Temple and Schur bounds for Cr₄ as a cubane

All 4 sites are Cr³⁺ (s = 3/2). H = Σ J Sᵢ·Sⱼ over 6 bonds (model values, cm⁻¹):
J = 24 on 1–4
J = 20 on 1–2, 1–3, 2–3, 2–4
J = 15 on 3–4
Bound E(S), the lowest energy of total spin S, and find the ground state's spin.

Bounds are rounded outwards (lower ones down, upper ones up), and the terms of Schur's sum are rounded up. Errors and differences come from the printed numbers.

With S(…) summing spins, H is H₀ = 15 S₃·S₄ + 20 S₁·S(3,4) + 20 S(1,3,4)·S₂ plus V = 4 S₁·S₄. If S(3,4) and S(1,3,4) have spins a and b, H₀ has Kambe's levels ε = −2.5 a(a+1) + 10 S(S+1) − 131.25. Also 4 S₁·S₄ ≥ −4×(3/2)×(3/2 + 1) = −15.

By Weyl, a sector's nth level is at least its nth ε − 15; ρ is this bound for n = 2. Its first Kambe state has ⟨H⟩ = η ≥ E, where each bond of V adds J × projection factors × the dot product of the groups it joins. V's squared elements w to other states follow from 6j symbols, and only nonzero ones are listed. Temple gives E ≥ η − Σw/(ρ − η) if η < ρ. The Schur complement gives E ≥ L if L < ρ and Σ w/(ε − 15 − L) ≤ η − L.

S = 0, 4 multiplets: (a, b) = (3, 3/2) at ε = −161.25, (2, 3/2) at −146.25, (1, 3/2) at −136.25, (0, 3/2) at −131.25.
  η = −161.25 + 4×(1/2)×(−6) = −173.25, and ρ = −161.25.
  To (2, 3/2) at −146.25: w = 4²×63/80 = 12.6
  Temple: E ≥ −173.25 − 12.6/12 ≥ −174.300.
  Schur: L = −174.222 works, as 12.6/12.972 ≤ 0.9714 ≤ 0.972.

S = 1, 9 multiplets: (a, b) = (3, 3/2) at ε = −141.25, (3, 5/2) at −141.25, (2, 1/2) at −126.25, (2, 3/2) at −126.25, …
  η = −141.25 + 4×(1/2)×(−6) = −153.25. The lowest ε is degenerate, so Weyl's E ≥ −156.25 stands.

Diagonalization certifies −173.86521 ≤ E(0) ≤ −173.86520. Errors from that upper end, relative to η − E ≈ −173.25 + 173.8652 = 0.6152, with Schur and Ritz keeping the lowest Kambe states exactly:
  Weyl: ≥ −176.25 (388%)
  Temple: ≥ −174.300 (71%)
  1 state: ≥ −174.222 (58%), ≤ −173.25 (100%)
  2 states: ≥ −173.883 (2.9%), ≤ −173.833 (5.2%)
  3 states: ≥ −173.86617 (0.16%), ≤ −173.8635 (0.28%)
Second-order perturbation theory, −173.25 − 12.6/15 ≈ −174.090, is too low by 37% of η − E.

For other spins Weyl gives E(2) ≥ −116.25 from (3, 3/2), E(3) ≥ −56.25 from (3, 3/2), E(4) ≥ 23.75 from (3, 5/2), and no less for the rest. So S = 0 is lowest, by between −156.25 + 173.8652 = 17.6152 and −153.25 + 173.86521 = 20.61521 cm⁻¹.